Raising a lower bound a few operators at a time: 11 electrons in 7 orbitals of Cl···F···H with F 2.28 Å from Cl and 1.11 Å from H

The reacting complex Cl···F···H, with F 2.28 Å from Cl and 1.11 Å from H, in a straight line. It lies along z. We keep 11 electrons in 7 localized ROHF/cc-pVDZ orbitals of the doublet, and freeze the other 16. Filled in the mean field: 1 = s(Cl), 2 = σ(F–H), 3 = px(F), 4 = px(Cl), 5 = py(Cl). Half filled: 6 = pz(Cl). Empty: 7 = σ*(F–H).

Let a_p and b_p remove an up and a down electron from orbital p, and E_pq = a_p†a_q + b_p†b_q. Then H = Σ h_pq E_pq + ½ Σ (pq|rs) (E_pq E_rs − δ_qr E_ps) is defined by these rounded integrals, with h_pq = h_qp and (pq|rs) = (qp|rs) = (rs|pq). Any others are set to zero. That can drop small repulsion integrals, apart from their mean field, which we add to h. With that and the rounding, this H is only a model of the active space. Energies are in millihartree.
h11 = −4839, h22 = −4501, h33 = −4479, h44 = −4127, h55 = −4125, h66 = −4231, h77 = −3190, h12 = 43, h16 = −173, h17 = −67, h26 = 83, h27 = −731, h34 = −1, h67 = −143
(11|11) = 583, (11|22) = 198, (11|33) = 225, (11|44) = 532, (11|55) = 532, (11|66) = 536, (11|77) = 178, (22|22) = 829, (22|33) = 712, (22|44) = 192, (22|55) = 192, (22|66) = 219, (22|77) = 666, (33|33) = 895, (33|44) = 219, (33|55) = 218, (33|66) = 249, (33|77) = 554, (44|44) = 530, (44|55) = 472, (44|66) = 475, (44|77) = 173, (55|55) = 530, (55|66) = 475, (55|77) = 173, (66|66) = 537, (66|77) = 196, (77|77) = 644
(12|12) = 2, (14|14) = 116, (15|15) = 116, (16|16) = 116, (17|17) = 2, (23|23) = 52, (26|26) = 9, (27|27) = 187, (36|36) = 2, (37|37) = 22, (45|45) = 29, (46|46) = 30, (56|56) = 30, (67|67) = 8
(11|12) = −7, (11|17) = 14, (11|26) = −33, (11|27) = 28, (11|67) = 35, (22|12) = 10, (22|16) = 38, (22|17) = −2, (22|26) = 50, (22|27) = 139, (22|34) = −5, (22|67) = −19, (33|12) = 4, (33|16) = 46, (33|17) = 3, (33|26) = 31, (33|27) = 213, (33|34) = −6, (33|67) = 2, (44|12) = −6, (44|16) = 3, (44|17) = 12, (44|26) = −28, (44|27) = 26, (44|67) = 30, (55|12) = −6, (55|16) = 3, (55|17) = 12, (55|26) = −28, (55|27) = 26, (55|67) = 30, (66|12) = −7, (66|17) = 11, (66|26) = −32, (66|27) = 33, (66|67) = 34, (77|12) = 9, (77|16) = 31, (77|17) = −5, (77|26) = 46, (77|27) = 18, (77|34) = −3, (77|67) = −31
(12|16) = −10, (12|26) = 3, (14|36) = 2, (14|46) = 3, (14|47) = 4, (15|56) = 3, (15|57) = 4, (16|17) = 10, (16|26) = −3, (16|27) = 10, (16|34) = 2, (17|26) = −2, (17|27) = 6, (17|67) = 2, (23|37) = 28, (24|46) = −3, (25|56) = −3, (26|27) = −2, (26|67) = −6, (27|34) = −2, (27|67) = 22, (46|47) = 3, (56|57) = 3

E₀ is the lowest energy of this finite-basis H for 11 electrons with total spin 1/2. ⟨H⟩ is linear in the moments γ_pq = ⟨E_pq⟩ and Γ(pq|rs) = ⟨E_pq E_rs⟩ − δ_qr γ_ps, the spin-free one- and two-electron reduced density matrices (RDMs). As H is real, we can take the state to be real, with γ_pq = γ_qp and Γ(pq|rs) = Γ(rs|pq) = Γ(qp|sr). Minimizing ⟨H⟩ over all values of the moments that meet a chosen set of necessary conditions is a semidefinite program, and gives a lower bound (the variational 2-RDM method, or bootstrap).

Our operators are the excitations E_pq, the triplet excitations M_pq = √6 b_p†a_q, the singlet pairs S_pq = b_q a_p + b_p a_q, the triplet pairs T_pq = √6 a_q a_p, the hole pairs S† and T†, and c_p = √2 a_p and c†. The square roots only clear fractions. Averaging a state over all directions of its spin leaves γ and Γ unchanged, so we always do so, for trial states too. Then γ and Γ determine the averages of our operators' products. Normal ordering gives
⟨E_pq†E_rs⟩ = δ_pr γ_qs + Γ(qp|rs)
⟨M_pq†M_rs⟩ = 3δ_pr γ_qs − Γ(qp|rs) − 2Γ(qs|rp)
⟨S_pq†S_rs⟩ = Γ(pr|qs) + Γ(ps|qr)
⟨T_pq†T_rs⟩ = Γ(pr|qs) − Γ(ps|qr)
For holes, add 2δ_pq w_rs + 2δ_rs w_pq − δ_ps w_rq − δ_rq w_ps to each Γ(pq|rs), where w = δ − γ.

The N-representability conditions that we impose are:
- Sum rules, two for the number of electrons and one for the total spin: Σ γ_pp = 11, Σ_r Γ(pq|rr) = 10γ_pq and Σ Γ(pq|qp) = −40.
- Box bounds: 0 ≤ γ_pp ≤ 2, 0 ≤ Γ(pp|qq) ≤ 4, and any other γ is within ±1 and Γ within ±2.
- ⟨A†A⟩ ≥ 0 for each single operator A above.
- The square O†O has ⟨O†O⟩ ≥ 0 for every real combination O of the operators in a chosen basis, so that their moment matrix ⟨A†B⟩ is positive semidefinite. It has a block for each type of operator, and the constant 1 counts as type E. Complete blocks give the P (S, T), Q (S†, T†) and G (E, M) conditions.

This H is small enough to diagonalize, so we do that first. To make a trial state, we take the main kets of the exact lowest state, and optimize and round their amplitudes. This trial state, which we don't normalize, gives an upper bound. In its kets, pq creates the singlet pair a_p†b_q† + a_q†b_p†, pp creates a_p†b_p†, and a lone p creates a_p†.
ψ = 500|11 22 33 44 55 6⟩ − 60|11 33 44 55 77 6⟩ + 11|11 33 44 55 77 2⟩ − 7|11 22 44 55 77 6⟩ − 6|11 27 33 44 55 6⟩ + 5|11 26 33 44 55 7⟩ + 3|22 33 44 55 66 7⟩ + 3|27 33 44 55 66 1⟩ + 2|12 33 44 55 77 6⟩
Its energy is U ≈ −27970.449, and its correlation energy, counted from its first ket, is 23. The orbitals hold 2.00, 1.97, 2.00, 2.00, 2.00, 1.00 and 0.03 electrons. By the gap we mean U minus the lower bound, and by a gain or loss a rise or fall of the lower bound. We also solve with complete blocks beforehand, and use that bound and E₀ to judge our progress and decide when to stop.

We start from 67 operators, and add 8 by a quick search that, after each solve, takes the candidate with the highest estimated gain per operator. That gives this basis:
Complete blocks: c, c†
Block E: 1, E11, E16, E17, E21, E22, E26, E27, E33, E34, E43, E44, E55, E61, E66, E67, E72, E77
Block M: M11, M16, M17, M22, M27, M33, M34, M43, M44, M55, M61, M66, M67, M72, M77
Block S: S11, S16, S22, S27, S33, S34, S44, S55, S66, S77
Block S†: S11†, S16†, S17†, S22†, S26†, S27†, S33†, S34†, S44†, S55†, S66†, S77†
Block T: T16, T27, T34
Block T†: T16†, T27†, T34†
The bound is then −28030.2.

At each step we look for single operators or small groups that would rule out the current minimizer, and shortlist them, mainly by cheap estimates that use ψ. We try each candidate by solving again, and keep the one that raises the bound most per operator. Those that we show or work through are picked afterwards: the winner, and a sample that favours large gains and violations. Choices are made before rounding, and ties or very near ties are broken arbitrarily. Gains, losses and computed bounds follow from the rounded gaps, so a very small gain or loss shows as zero. Moments, matrix entries, weights and other diagnostics are each rounded from unrounded values, so they can disagree in the last digits, or show as zero when small. Numbers are computed in floating point unless they are called proved. Proved bounds are rounded outwards, and the windows between them come from the printed numbers, as do percentages. By the minimizer we mean the optimal moments, taken near their analytic centre if they aren't unique.

The dual solution is a certificate: it writes ⟨H⟩ as the bound plus nonnegative terms, such as weighted squares. A term's slack is its value in ψ, so the slacks add up to the gap and show where the bound, or ψ, falls short. In a tight certificate, an operator's square can therefore have a large weight only if the operator nearly annihilates ψ. A certificate's split into squares isn't unique, so squares that we quote in different places can come from different splits.

Step 1. The gap is 59.8. We try 27 candidates, and show 9.
(a) The minimizer has Γ(46|47) = −2 (0.00 in ψ; coefficient 6 in ⟨H⟩, counting every term with this moment), Γ(44|44) = 1.95, Γ(66|77) = 0.06 and Γ(67|76) = −0.03. For O = S67 + 0.6 S44,
⟨O†O⟩ = [Γ(66|77) + Γ(67|76)] + 0.72Γ(44|44) + 2.4Γ(46|47) = 0.03 + 1.40 − 4.80 = −3.37, against 1.5 in ψ.
Adding S67 would constrain Γ(46|47) and Γ(56|57), whose box-bound terms have slack 12 + 12 = 24. It gains 23.1.
(b) The minimizer has Γ(46|47) = −2 (0.00 in ψ; coefficient 6 in ⟨H⟩). For A = S44† and B = S67†,
⟨A†A⟩ = 4 − 4γ44 + 2Γ(44|44) = 0
⟨A†B⟩ = 2Γ(46|47) = −4, ⟨B†B⟩ = 2 − γ66 − γ77 + Γ(66|77) + Γ(67|76) = 0.96
So O = A + 0.9B has ⟨O†O⟩ = −6.4, against 0.80 in ψ.
Adding S67† would constrain Γ(46|47) and Γ(56|57), whose box-bound terms have slack 12 + 12 = 24. It gains 27.2.
(c) The minimizer has Γ(25|56) = 2 (0.00 in ψ; coefficient −6 in ⟨H⟩), γ55 = 2, γ66 = 1.02, Γ(22|66) = 1.99, Γ(26|55) = 0.38, Γ(26|62) = −0.96 and Γ(55|55) = 2. For O = M26 + M55,
⟨O†O⟩ = [3γ66 − 2Γ(22|66) − Γ(26|62)] + [3γ55 − 3Γ(55|55)] − 2[2Γ(25|56) + Γ(26|55)] = 0.04 + 0.00 − 8.76 = −8.72, against 0.04 in ψ.
Adding M26 would constrain Γ(24|46) and Γ(25|56), whose box-bound terms have slack 12 + 12 = 24. It gains 32.8.
Gains from other candidates: E12 → 5.9; E42 and E46 → 12.9; E52 and E56 → 13.0; M12 → 5.9; M21 → 0.9; M62 → 28.8.
We keep M26, which moves an electron from pz(Cl) to σ(F–H) and flips its spin. Since M26 puts an electron into the nearly full σ(F–H), it nearly annihilates ψ, and its square averages to only 0.043 there. The new certificate has M26 in the square of M22 + 0.47 M26 − 0.37 M27 + 0.04 M55 + …, with weight 77, and its cross terms with M26 supply all of the coefficient −6 of Γ(25|56) in ⟨H⟩.

Step 2. The gap is 27.02. We try 27 candidates, and show 6.
(a) The minimizer has Γ(46|47) = −2 (0.00 in ψ; coefficient 6 in ⟨H⟩), γ44 = 1.98, γ66 = 1.02, γ77 = 0.03, Γ(44|44) = 1.97, Γ(66|77) = 0.05 and Γ(67|76) = −0.02. For O = S44† + 0.9 S67†,
⟨O†O⟩ = [4 − 4γ44 + 2Γ(44|44)] + 0.81[2 − γ66 − γ77 + Γ(66|77) + Γ(67|76)] + 3.6Γ(46|47) = 0.02 + 0.79 − 7.20 = −6.39, against 0.80 in ψ.
Adding S67† would constrain Γ(46|47) and Γ(56|57), whose box-bound terms have slack 12.0 + 12.0 = 24.0. It gains 24.44.
(b) The minimizer has Γ(56|57) = −2 (0.00 in ψ; coefficient 6 in ⟨H⟩). For A = M57 and B = M65,
⟨A†A⟩ = 3γ77 − 2Γ(55|77) − Γ(57|75) = 0.00
⟨A†B⟩ = −3Γ(56|57) = 6, ⟨B†B⟩ = 3γ55 − 2Γ(55|66) − Γ(56|65) = 2.95
So O = A − 0.8B has ⟨O†O⟩ = −7.7, against 1.9 in ψ.
Adding M57 and M65 would constrain Γ(56|57), whose box-bound term has slack 12.0. They gain 11.43, though neither helps alone.
Gains from other candidates: E47 and E64 → 11.46; E57 and E65 → 11.51; M47 and M64 → 11.36; S67 → 22.97.
We keep S67†, which puts a singlet pair into pz(Cl) and σ*(F–H).

If a square averages to −v at the minimizer, forcing it up to zero should raise the bound by about kv²/2, where k is its stiffness. A new operator often gains more than that, since it allows other squares too. One extra solve gives the stiffness of every square: 1/k = gᵀ(∇²Φ)⁻¹g, where g is the gradient of that average with respect to the independent moments, and Φ = −μ Σ log det is the interior-point solver's barrier, summed over the blocks and scalar inequalities, at the central path's point with μ = gap/200. These estimates can be a poor guide, so we leave them out at steps where box bounds account for much of the gap, and out of a step's table, or its set of worked examples, if that has an estimate far above the gap.

Step 3. The gap is 2.581. We try 24 candidates, and show 8.
Terms with most slack, taking at most one from each block: the square of E16 − 0.94 E77 − 0.91 E22 + 2.38 + … with weight 74 has 0.6; the square of M22 + 0.39 M26 + 0.38 M27 + 0.14 M67 + … with weight 75 has 0.5; the square of S22† + 0.35 S26† − 0.25 S17† + 0.17 S33† + … with weight 156 has 0.38.
The off-diagonal moments that lower the minimizer's energy most, relative to ψ, are Γ(27|67) = −0.07 (−0.02 in ψ; coefficient 44 in ⟨H⟩), γ26 = −0.015 (−0.003 in ψ; coefficient 166 in ⟨H⟩), Γ(16|61) = −1.015 (−0.999 in ψ; coefficient 116 in ⟨H⟩) and γ67 = 0.005 (0.000 in ψ; coefficient −286 in ⟨H⟩).
The minimizer has γ44 = 1.985 (2.000 in ψ) and Γ(12|43) = 0.005 (0.000 in ψ; coefficient 0 in ⟨H⟩). For A = E12 and B = E34,
⟨A†A⟩ = γ22 + Γ(12|21) = 0
⟨A†B⟩ = Γ(12|43) = 0.0047, ⟨B†B⟩ = γ44 + Γ(34|43) = 0.001
So O = A − 0.9B has ⟨O†O⟩ = −0.0077, against 0.00048 in ψ.
Adding E12 would give the enlarged matrix the lowest eigenvalue −0.0069, whose eigenvector's square has stiffness 100, which suggests a gain of 0.002. It gains 0.184.
Other candidates:
add | lowest eigenvector of the enlarged matrix | eigenvalue −v | eigenvector's square in ψ | k | kv²/2 | gain
E76 | 0.9 E27 − 0.2 E26 + 0.2 E17 + 0.09 E76 + … | −0.0070 | 0.0059 | 15000 | 0.37 | 0.980
M71 | 0.8 M27 + 0.5 M17 + 0.2 M67 − 0.022 M71 + … | −0.0027 | 0.0068 | 8300 | 0.030 | 0.116
M76 | M27 + 0.2 M17 − 0.1 M72 − 0.07 M76 + … | −0.017 | 0.012 | 3300 | 0.48 | 0.935
S26 | S77 + 0.2 S66 + 0.1 S26 + 0.1 S22 + … | −0.020 | 0.011 | 1700 | 0.34 | 0.582
S12† | 0.7 S12† − 0.7 S66† − 0.04 S22† + … | −0.10 | 0.001 | 5.6 | 0.028 | 0.265
T17, T26, T67 | T27 + 0.3 T67 + 0.1 T17 − 0.015 T26 | −0.0019 | 0.0029 | 5100 | 0.009 | 0.012
T26† | 0.9 T16† − 0.4 T26† − 0.1 T27† | −0.0029 | 0.0078 | 2200 | 0.009 | 0.036
We keep E76, which moves an electron from pz(Cl) to σ*(F–H).

Step 4. The gap is 1.601. We try 23 candidates, and show 10.
Terms with most slack: the square of E77 + 0.95 E22 − 0.83 E27 − 2.65 + … with weight 178 has 0.49; the square of M27 + 0.94 M17 + 0.3 M77 + 0.2 M16 + … with weight 44 has 0.30.
(a) The minimizer has Γ(11|12) = −0.0043 (−0.0009 in ψ; coefficient −14 in ⟨H⟩) and Γ(12|55) = −0.008 (−0.002 in ψ; coefficient −12 in ⟨H⟩). For A = M11, B = M55 and C = M21,
⟨A†A⟩ = 3γ11 − 3Γ(11|11) = 0.0005
⟨A†B⟩ = −Γ(11|55) − 2Γ(15|51) = 0, ⟨B†B⟩ = 3γ55 − 3Γ(55|55) = 0.0002
⟨A†C⟩ = −3Γ(11|12) = 0.0128, ⟨B†C⟩ = −Γ(12|55) − 2Γ(15|52) = 0.008, ⟨C†C⟩ = 3γ11 − 2Γ(11|22) − Γ(12|21) = 0.092
So O = A + 0.7B − 0.2C has ⟨O†O⟩ = −0.0031, against 0.0027 in ψ.
Adding M21 would give eigenvalue −0.0042 and stiffness 0.018, so we expect less than 0.001. It gains 0.023.
(b) The minimizer has Γ(16|26) = 0.080 (0.00 in ψ; coefficient −6 in ⟨H⟩), γ11 = 2.00, γ22 = 1.97, γ66 = 1.009, Γ(11|22) = 3.94, Γ(12|21) = −1.97 and Γ(66|66) = 0.02. For O = S12† − S66†,
⟨O†O⟩ = [2 − γ11 − γ22 + Γ(11|22) + Γ(12|21)] + [4 − 4γ66 + 2Γ(66|66)] − 4Γ(16|26) = 0.00 + 0.00 − 0.32 = −0.32, against 0.002 in ψ.
Adding S12† would give eigenvalue −0.16 and stiffness 10, so we expect 0.13. It gains 0.334.
(c) The minimizer has Γ(16|26) = 0.08 (0.00 in ψ; coefficient −6 in ⟨H⟩) and Γ(11|66) = 2.017 (1.999 in ψ). For A = M16 and B = M62,
⟨A†A⟩ = 3γ66 − 2Γ(11|66) − Γ(16|61) = 0.002
⟨A†B⟩ = −3Γ(16|26) = −0.24, ⟨B†B⟩ = 3γ22 − 2Γ(22|66) − Γ(26|62) = 2.93
So O = A + 0.1B has ⟨O†O⟩ = −0.017, against 0.030 in ψ.
Adding M62 would give eigenvalue −0.022 and stiffness 420, so we expect 0.10. It gains 0.237.
Gains from other candidates: E12 → 0.148; E62 → 0.290; M12 → 0.010; M31 and M42 → 0.000; S12, S26 and S67 → 0.059; T23† and T36† → 0.037; T23† and T46† → 0.005.
We keep S12†, which puts a singlet pair into s(Cl) and σ(F–H). Since S12† puts an electron into the nearly full s(Cl), it nearly annihilates ψ, and its square averages to only 0.0001 there. The new certificate has S12† in the square of S12† + 0.23 S17† + 0.17 S27† − 0.011 S66† + …, with weight 142, and its cross terms with S12† supply all of the coefficient −6 of Γ(16|26) in ⟨H⟩.

Step 5. The gap is 1.267. We try 23 candidates, and show 9.
Slack in each block or other part of the certificate, leaving out any that rounds to zero: single operators 0.06, E 0.53, M 0.45, S 0.01, S† 0.21, T† 0.01.
The minimizer has γ77 = 0.0321 (0.0306 in ψ) and γ26 = 0.019 (−0.003 in ψ; coefficient 166 in ⟨H⟩). For A = T27† and B = T67†,
⟨A†A⟩ = 6 − 3γ22 − 3γ77 + Γ(22|77) − Γ(27|72) = 0
⟨A†B⟩ = −3γ26 + Γ(26|77) − Γ(27|76) = −0.067, ⟨B†B⟩ = 6 − 3γ66 − 3γ77 + Γ(66|77) − Γ(67|76) = 2.96
So O = A + 0.02B has ⟨O†O⟩ = −0.0015, against 0.0015 in ψ.
Adding T67† would give eigenvalue −0.0016 and stiffness 10000, so we expect 0.013. It gains 0.022.
Other candidates:
add | eigenvector | −v | in ψ | k | kv²/2 | gain
E12 | 0.7 E12 + 0.6 E34 + 0.2 E44 − 0.2 E33 + … | −0.0093 | 0.00095 | 85 | 0.004 | 0.109
E71 | 0.8 E27 + 0.3 E67 + 0.3 E16 + 0.016 E71 + … | −0.00050 | 0.0024 | 140000 | 0.018 | 0.108
M12 | 0.7 M12 − 0.4 M34 − 0.4 M44 − 0.3 M55 + … | −0.013 | 0.0013 | 0.00086 | <0.001 | 0.056
M62 | 0.8 M22 − 0.3 M34 − 0.3 M17 + 0.03 M62 + … | −0.0015 | 0.0037 | 1000 | 0.001 | 0.029
M76 | 0.9 M27 + 0.3 M17 + 0.1 M44 − 0.04 M76 + … | −0.0036 | 0.0021 | 10000 | 0.065 | 0.257
S12, S26, S67 | 0.9 S77 − 0.3 S67 − 0.2 S27 + 0.1 S22 + … | −0.0050 | 0.0028 | 5200 | 0.065 | 0.208
S26 | S77 + 0.2 S66 + 0.1 S22 + 0.06 S26 + … | −0.0027 | 0.0010 | 5100 | 0.019 | 0.050
T12† | 0.8 T16† − 0.6 T12† + … | −0.0017 | 0.00007 | 4500 | 0.007 | 0.012
We keep M76, which moves an electron from pz(Cl) to σ*(F–H) and flips its spin.

Step 6. The gap is 1.010. We try 22 candidates, and show 9.
Terms with most slack: the square of E77 + 0.97 E22 − 0.56 E27 − 2.72 + … with weight 155 has 0.33; the square of M27 + 0.39 M77 + 0.23 M11 − 0.12 M55 + … with weight 84 has 0.12.
The minimizer has Γ(11|67) = −0.016 (0.000 in ψ; coefficient 70 in ⟨H⟩) and Γ(16|71) = 0.008 (0.000 in ψ; coefficient 20 in ⟨H⟩). For A = T16† and B = T17†,
⟨A†A⟩ = 6 − 3γ11 − 3γ66 + Γ(11|66) − Γ(16|61) = 0
⟨A†B⟩ = −3γ67 + Γ(11|67) − Γ(16|71) = −0.00036, ⟨B†B⟩ = 6 − 3γ11 − 3γ77 + Γ(11|77) − Γ(17|71) = 0
So O = A + B has ⟨O†O⟩ = −0.00072, against 0.00012 in ψ.
Adding T17† would give eigenvalue −0.00046 and stiffness 35000, so we expect 0.004. It gains 0.016.
Other candidates:
add | eigenvector | −v | in ψ | k | kv²/2 | gain
E12 | 0.7 E12 + 0.4 E44 + 0.4 E34 − 0.3 E33 + … | −0.0059 | 0.0012 | 110 | 0.002 | 0.104
E71 | 0.8 E27 + 0.3 E17 + 0.3 E16 + 0.016 E71 + … | −0.00052 | 0.00082 | 270000 | 0.037 | 0.106
M12 | 0.7 M12 − 0.5 M44 − 0.3 M55 − 0.2 M33 + … | −0.012 | 0.0020 | 0.00071 | <0.001 | 0.080
M71 | 0.9 M27 + 0.4 M17 + 0.3 M16 − 0.016 M71 + … | −0.0014 | 0.0014 | 17000 | 0.017 | 0.101
S12, S26 | S77 + 0.2 S66 + 0.1 S22 − 0.1 S27 + … | −0.0025 | 0.0013 | 4300 | 0.013 | 0.039
S12, S26, S67 | 0.9 S77 − 0.3 S67 − 0.2 S27 + 0.2 S66 + … | −0.0034 | 0.0020 | 4100 | 0.024 | 0.089
T36†, T46† | 0.7 T36† + 0.7 T46† | −0.013 | 0.0003 | 5.8 | <0.001 | 0.000
T67† | T27† − 0.1 T16† + 0.011 T67† | −0.00036 | 0.00066 | 71000 | 0.005 | 0.012
We keep E71, which moves an electron from s(Cl) to σ*(F–H).

Step 7. The gap is 0.904. We try 20 candidates, and show 8.
The minimizer has γ77 = 0.0318 (0.0306 in ψ). For A = T27† and B = T67†,
⟨A†A⟩ = 6 − 3γ22 − 3γ77 + Γ(22|77) − Γ(27|72) = 0
⟨A†B⟩ = −3γ26 + Γ(26|77) − Γ(27|76) = −0.039, ⟨B†B⟩ = 6 − 3γ66 − 3γ77 + Γ(66|77) − Γ(67|76) = 2.96
So O = A + 0.01B has ⟨O†O⟩ = −0.00048, against 0.00059 in ψ.
Adding T67† would give eigenvalue −0.00052 and stiffness 51000, so we expect 0.007. It gains 0.016.
Other candidates:
add | eigenvector | −v | in ψ | k | kv²/2 | gain
E12 | 0.7 E12 + 0.5 E34 + 0.4 E44 − 0.2 E55 + … | −0.0060 | 0.00074 | 47 | 0.001 | 0.051
M12 | 0.7 M12 − 0.5 M44 − 0.2 M34 + 0.2 M67 + … | −0.0093 | 0.0025 | 0.00065 | <0.001 | 0.048
S12, S26, S67 | 0.9 S77 − 0.3 S67 − 0.3 S27 + 0.2 S66 + … | −0.0026 | 0.0016 | 4900 | 0.017 | 0.054
S26 | 0.9 S77 + 0.2 S66 − 0.2 S27 + 0.03 S26 + … | −0.0010 | 0.00061 | 5500 | 0.003 | 0.007
S26, S67 | 0.9 S77 − 0.4 S67 − 0.3 S27 + 0.2 S66 + … | −0.0022 | 0.0017 | 4700 | 0.011 | 0.032
T17† | 0.7 T17† + 0.5 T27† + 0.5 T16† | −0.00045 | 0.00015 | 28000 | 0.003 | 0.015
T36†, T46† | 0.7 T36† + 0.7 T46† | −0.014 | 0.0003 | 5.4 | 0.001 | 0.000
We keep E12, which moves an electron from σ(F–H) to s(Cl).

Step 8. The gap is 0.853. We try 18 candidates, and show 10.
Slack by part: single operators 0.06, E 0.38, M 0.23, S 0.01, S† 0.16, T† 0.01.
The minimizer has Γ(67|76) = −0.030 (−0.015 in ψ; coefficient 8 in ⟨H⟩). For A = E17, B = E67, C = E62 and D = E72,
⟨A†A⟩ = γ77 + Γ(17|71) = 0.00039
⟨A†B⟩ = Γ(17|76) = 0.00005, ⟨B†B⟩ = γ77 + Γ(67|76) = 0.00141
⟨A†C⟩ = Γ(17|26) = 0.0173, ⟨B†C⟩ = γ27 + Γ(26|67) = 0.0230, ⟨C†C⟩ = γ22 + Γ(26|62) = 1.00
⟨A†D⟩ = Γ(17|27) = −0.014, ⟨B†D⟩ = Γ(27|67) = −0.024, ⟨C†D⟩ = Γ(26|72) = 0.01, ⟨D†D⟩ = γ22 + Γ(27|72) = 1.97
So O = A + 0.6B − 0.03C + 0.01D has ⟨O†O⟩ = −0.00039, against 0.0060 in ψ.
Adding E62 would give eigenvalue −0.00087 and stiffness 9400, so we expect 0.004. It gains 0.041.
Other candidates:
add | eigenvector | −v | in ψ | k | kv²/2 | gain
M12 | 0.7 M12 − 0.4 M55 − 0.4 M33 − 0.4 M44 + … | −0.0062 | 0.0016 | 0.00059 | <0.001 | 0.027
M71 | 0.8 M27 + 0.4 M16 + 0.3 M17 − 0.008 M71 + … | −0.00041 | 0.00078 | 17000 | 0.001 | 0.035
S26, S67 | 0.8 S77 − 0.4 S67 − 0.3 S27 + 0.1 S66 + … | −0.0028 | 0.0022 | 4000 | 0.016 | 0.055
S67 | 0.7 S77 − 0.6 S27 − 0.4 S67 + 0.2 S66 + … | −0.0013 | 0.0027 | 4600 | 0.004 | 0.014
S24†, S36†, S46† | 0.7 S46† − 0.5 S24† − 0.5 S36† | −0.015 | <0.0001 | 11 | 0.001 | 0.011
S24†, S46†, S47† | 0.7 S46† − 0.6 S24† + 0.4 S47† | −0.013 | 0 | 420 | 0.035 | 0.025
T17† | 0.7 T17† + 0.6 T27† + 0.3 T16† | −0.00038 | 0.00021 | 30000 | 0.002 | 0.006
T26† | T16† − 0.3 T27† − 0.07 T26† | −0.00012 | 0.00012 | 120000 | 0.001 | 0.009
T67† | T27† − 0.1 T16† + 0.01 T67† | −0.00030 | 0.00059 | 83000 | 0.004 | 0.009
We keep E62, which moves an electron from σ(F–H) to pz(Cl).

Step 9. The gap is 0.812. We try 18 candidates, and show 6.
add | eigenvector | −v | in ψ | k | kv²/2 | gain
M12 | 0.7 M12 − 0.4 M55 − 0.4 M33 − 0.4 M44 + … | −0.0060 | 0.0016 | 0.00056 | <0.001 | 0.020
M71 | 0.9 M27 + 0.4 M16 + 0.2 M17 − 0.008 M71 + … | −0.00039 | 0.00072 | 21000 | 0.002 | 0.035
S17 | 0.8 S77 − 0.5 S27 + 0.2 S66 − 0.04 S17 + … | −0.000057 | 0.0019 | 7500 | <0.001 | 0.001
S26, S67 | 0.9 S77 − 0.3 S67 − 0.3 S27 + 0.2 S66 + … | −0.0027 | 0.0012 | 3800 | 0.014 | 0.044
T36†, T46† | 0.7 T36† + 0.7 T46† | −0.013 | 0.0003 | 5.1 | <0.001 | 0.001
T37†, T47† | 0.7 T37† + 0.7 T47† | −0.0078 | 0 | 360 | 0.011 | 0.013
We keep M71, which moves an electron from s(Cl) to σ*(F–H) and flips its spin.

Step 10. The gap is 0.777. We try 33 candidates, and show 7.
add | eigenvector | −v | in ψ | k | kv²/2 | gain
M12 | 0.7 M12 − 0.4 M55 − 0.4 M33 − 0.4 M44 + … | −0.0051 | 0.0018 | 0.00054 | <0.001 | 0.018
M32, M36, M46 | 0.7 M36 + 0.5 M46 − 0.4 M32 | −0.011 | 0.0005 | 8.6 | 0.001 | 0.005
S26 | S77 + 0.3 S66 + 0.1 S22 + 0.04 S26 + … | −0.0018 | 0.00047 | 4600 | 0.007 | 0.014
S24†, S46† | 0.7 S46† − 0.7 S24† | −0.010 | 0 | 110 | 0.006 | 0.011
S36†, S46† | 0.7 S36† − 0.7 S46† | −0.013 | 0.0001 | 5.0 | <0.001 | 0.000
S46†, S47† | 0.7 S46† + 0.7 S47† | −0.0069 | 0 | 120 | 0.003 | 0.004
T36†, T46† | 0.7 T36† + 0.7 T46† | −0.014 | 0.0003 | 5.0 | <0.001 | 0.000
We keep M12, which moves an electron from σ(F–H) to s(Cl) and flips its spin. The new certificate has M12 in the square of M12 + 0.51 M17 + 0.47 M77 + 0.1 M16 + …, with weight 64, and its cross terms with M12 supply −25 of the coefficient −66 of Γ(11|26) in ⟨H⟩.

Step 11. The gap is 0.759. We try 15 candidates, and show 9.
(a) The minimizer has Γ(36|64) = 0.018 (0.000 in ψ; coefficient 0 in ⟨H⟩) and γ66 = 1.005 (1.000 in ψ). For A = T36† and B = T46†,
⟨A†A⟩ = 6 − 3γ33 − 3γ66 + Γ(33|66) − Γ(36|63) = 0
⟨A†B⟩ = −3γ34 + Γ(34|66) − Γ(36|64) = −0.019, ⟨B†B⟩ = 6 − 3γ44 − 3γ66 + Γ(44|66) − Γ(46|64) = 0.001
So O = A + B has ⟨O†O⟩ = −0.037, against 0.0006 in ψ.
Adding T36† and T46† would give eigenvalue −0.018 and stiffness 5.0, so we expect 0.001. They gain 0.000. The new minimizer satisfies this square mainly by moving Γ(36|64) from 0.018 to −0.001.
(b) The minimizer has Γ(34|77) = −0.005 (0.000 in ψ; coefficient −6 in ⟨H⟩) and Γ(37|74) = 0.0032 (0.0000 in ψ; coefficient 0 in ⟨H⟩). For A = T37† and B = T47†,
⟨A†A⟩ = 6 − 3γ33 − 3γ77 + Γ(33|77) − Γ(37|73) = 0.002
⟨A†B⟩ = −3γ34 + Γ(34|77) − Γ(37|74) = −0.010, ⟨B†B⟩ = 6 − 3γ44 − 3γ77 + Γ(44|77) − Γ(47|74) = 0.003
So O = A + 0.9B has ⟨O†O⟩ = −0.014, against 0 in ψ.
Adding T37† and T47† would give eigenvalue −0.0078 and stiffness 390, so we expect 0.012. They gain 0.012, though neither helps alone.
(c) For A = M12, B = M22, C = M67 and D = M62,
⟨A†A⟩ = 3γ22 − 2Γ(11|22) − Γ(12|21) = 0.00031
⟨A†B⟩ = −3Γ(12|22) = 0.00052, ⟨B†B⟩ = 3γ22 − 3Γ(22|22) = 0.004
⟨A†C⟩ = −Γ(12|76) − 2Γ(16|72) = −0.00286, ⟨B†C⟩ = −Γ(22|67) − 2Γ(26|72) = −0.0006, ⟨C†C⟩ = 3γ77 − 2Γ(66|77) − Γ(67|76) = 0.049
⟨A†D⟩ = −Γ(12|26) − 2Γ(16|22) = −0.0219, ⟨B†D⟩ = −3Γ(22|26) = 0.009, ⟨C†D⟩ = 3γ27 − Γ(26|67) − 2Γ(27|66) = −0.083, ⟨D†D⟩ = 3γ22 − 2Γ(22|66) − Γ(26|62) = 2.94
So O = A − 0.1B + 0.1C + 0.01D has ⟨O†O⟩ = −0.00015, against 0.00053 in ψ.
Adding M62 would give eigenvalue −0.00041 and stiffness 8600, so we expect 0.001. It gains 0.025.
Gains from other candidates: S12 → 0.001; S26 → 0.015; S26 and S67 → 0.045; S67 → 0.010; S24† and S46† → 0.009; T26† → 0.010.
We keep M62, which moves an electron from σ(F–H) to pz(Cl) and flips its spin.

Step 12. The gap is 0.734. We try 30 candidates, and show 9.
Terms with most slack: the square of E77 + 0.99 E22 + 0.6 E33 − 3.79 + … with weight 176 has 0.25; the square of M27 + 0.38 M77 + 0.32 M12 + 0.3 M11 + … with weight 86 has 0.09; the square of S11† + 0.78 S44† + 0.77 S55† − 0.65 S16† + … with weight 34 has 0.06.
add | eigenvector | −v | in ψ | k | kv²/2 | gain
E36, E46 | 0.8 E36 − 0.7 E46 | −0.0088 | 0.00011 | 4.9 | <0.001 | 0.000
M37, M47 | 0.8 M37 − 0.5 M47 | −0.0034 | 0.00082 | 520 | 0.003 | 0.003
S26 | 0.9 S77 + 0.3 S66 − 0.1 S27 + 0.05 S26 + … | −0.0019 | 0.00046 | 4700 | 0.008 | 0.015
S24†, S46† | 0.7 S46† − 0.7 S24† | −0.0092 | 0 | 100 | 0.004 | 0.007
S36†, S46† | 0.7 S36† − 0.7 S46† | −0.012 | 0.0001 | 4.8 | <0.001 | 0.000
S46†, S47† | 0.7 S46† + 0.7 S47† | −0.0072 | 0 | 120 | 0.003 | 0.004
T36†, T46† | 0.7 T36† + 0.7 T46† | −0.012 | 0.0003 | 4.8 | <0.001 | 0.000
T37†, T47† | 0.8 T37† + 0.7 T47† | −0.0075 | 0 | 450 | 0.013 | 0.012
T46†, T47† | 0.8 T46† − 0.6 T47† | −0.0078 | 0 | 93 | 0.003 | 0.003
We keep S26, which takes a singlet pair from σ(F–H) and pz(Cl).

Step 13. The gap is 0.719. We try 15 candidates.
As a check, we then solve for each operator not yet in block S, with these gains: S12 → 0.004; S13 → 0.000; S14 → 0.000; S15 → 0.000; S17 → 0.001; S23 → 0.000; S24 → 0.000; S25 → 0.000; S35 → 0.000; S36 → 0.000; S37 → 0.000; S45 → 0.000; S46 → 0.000; S47 → 0.000; S56 → 0.000; S57 → 0.000; S67 → 0.026.
And for each not yet in block T†: T12† → 0.003; T13† → 0.000; T14† → 0.000; T15† → 0.000; T17† → 0.004; T23† → 0.000; T24† → 0.000; T25† → 0.000; T26† → 0.008; T35† → 0.000; T36† → 0.000; T37† → 0.000; T45† → 0.000; T46† → 0.000; T47† → 0.000; T56† → 0.000; T57† → 0.000; T67† → 0.001.
The best of these is also the best of our candidates. We keep S67, which takes a singlet pair from pz(Cl) and σ*(F–H).

Step 14. The gap is 0.693. We try 28 candidates, and show 5.
Gains from some candidates: M32 and M42 → 0.010; M36, M42 and M46 → 0.003; S12 → 0.010; S24† and S46† → 0.011; S24†, S46† and S47† → 0.025.
A larger group can help where its members can't. So when progress is slow, we may also add many of a block's operators at once, and repeatedly drop those that the certificate needs least. Of the groups along the way that are small enough for one step (never over 14) and keep over 15% of the gain that the pruning starts with, we take the one that gains most per operator. Blocks that are hardly violated or lack fewer than four operators are left out. A dash means that the operators added gain too little to be worth pruning, or that pruning left no such group.
block | lowest eigenvalue if complete | missing operators | gain from all | group left by pruning | its gain | per operator
E | −0.016 | 28 | 0.121 | E37, E42, E46, E47, E52, E56, E57, E73 | 0.102 | 0.013
M | −0.011 | 29 | 0.117 | M37, M73 | 0.057 | 0.029
S | −0.00021 | 16 | 0.012 | – | – | –
S† | −0.016 | 14 | 0.139 | S14†, S15†, S23†, S24†, S25†, S37†, S46†, S47†, S56† | 0.106 | 0.012
T† | −0.017 | 18 | 0.171 | T23†, T36†, T37† | 0.068 | 0.023
We keep M37 and M73.

With 15 operators added, the bound is −27971.085 and the gap is 0.636. We stop here, because little is left to gain in this way.

To judge what completing one block would gain, we can add up kv²/2 over the negative eigenvectors that it would have at the last minimizer:
block | lowest eigenvalue | Σ kv²/2 | gain
E | −0.025 | 0.002 | 0.107
M | −0.020 | 0.002 | 0.060
S | −0.00019 | 0.004 | 0.008
S† | −0.025 | 0.006 | 0.127
T | 0.0022 | 0 | 0.000
T† | −0.027 | 0.026 | 0.131
Completing every block, which gives all of P, Q and G, would leave a gap of 0.358. Adding the T1 and T2 conditions as well, ⟨O†O + OO†⟩ ≥ 0 for every cubic O, would leave 0.093.

To see which of the first 13 choices still matter, we take each out of the final basis in turn:
operators | gain when added | loss if removed now
M26 | 32.8 | 1.296
S67† | 24.44 | 1.244
E76 | 0.980 | 0.170
S12† | 0.334 | 0.027
M76 | 0.257 | 0.192
E71 | 0.106 | 0.026
E12 | 0.051 | 0.020
E62 | 0.041 | 0.027
M71 | 0.035 | 0.037
M12 | 0.018 | 0.020
M62 | 0.025 | 0.022
S26 | 0.015 | 0.028
S67 | 0.026 | 0.021

A cheaper search takes the candidate with the highest score per operator at each step, without trying the others. Let −v be the lowest eigenvalue that the candidate's block would have at the minimizer, and s the average in ψ of that eigenvector's square. To offset the factors √6, we divide the violations in blocks M, T and T† by 3 before comparing them. From the same start, each score picks up to 13 operators, and stops sooner if it finds no candidate that fits. These are its picks, and the gap after each:
By the violation v: S67† → 32.6; M26 → 2.581; S12† → 2.316; S26 → 1.580; S67 → 1.370; E12 → 1.201; S24† and S46† → 1.186; S47† → 1.175; S25† and S56† → 1.131; S57† → 1.102; S23† → 1.093.
By the relative violation v/(v + s): S12† → 53.7; M26 → 26.79; S67† → 2.316; T12† → 2.296; E12 → 2.180; M12 → 2.146; T17† → 2.145; S26 → 1.367; T67† → 1.353; E76 → 1.082; M76 → 0.854; T26† → 0.844; S12 → 0.824.
By their product v²/(v + s): S67† → 32.6; M26 → 2.581; S12† → 2.316; S26 → 1.580; S24† and S46† → 1.567; S36† → 1.566; S47† → 1.559; S25† and S56† → 1.528; S57† → 1.512; S14† → 1.509; S67 → 1.285.
The search above left 0.693 after 13 operators.

The sum-of-squares certificate for the conditions that we chose, rounded to rational numbers and verified in exact arithmetic, proves E₀ ≥ −27971.086. These are some of its main squares:
weight | operator | slack
403 | E22 + 0.99 E77 + 0.86 E33 − 4.26 + … | 0.09
249 | E27 + 0.25 E33 + 0.25 E12 − 0.37 + … | 0.07
151 | S17† − 0.22 S22† + 0.12 S11† − 0.11 S26† + … | 0.03
145 | M27 + 0.2 M77 + 0.15 M11 − 0.12 M72 + … | 0.07
116 | S33† + 0.09 S22† + 0.03 S77† + … | 0.01
25 | S77 − 0.78 S27 − 0.25 S67 + 0.11 S22 + … | 0.02
The sum E22 + E77 counts the electrons in σ(F–H) and σ*(F–H) together, and that number fluctuates much less than its parts: its variance is 0.0013 in ψ, against 0.057 for E22 alone.
To see why M27 and M72 go together, note that M27|11 33 44 55 77 6⟩ = −M72|11 22 33 44 55 6⟩. These kets have amplitudes −60 and 500 in ψ, so they cancel in M27 − 0.12 M72. Its square averages to 0.0018 in ψ, against 0.087 for M27 alone.
Note that S33†|11 22 44 55 77 6⟩ = S77†|11 22 33 44 55 6⟩. These kets have amplitudes −7 and 500 in ψ, so they cancel in S33† + 0.014 S77†. Its square averages to 0 in ψ, against 0.00077 for S33† alone.

With the trial state, we have proved −27971.086 ≤ E₀ ≤ −27970.448, a window of 0.638, or 2.8% of ψ's correlation energy. Our earlier diagonalization gave E₀ ≈ −27970.540, so the lower bound is off by 0.546 and the upper by 0.092.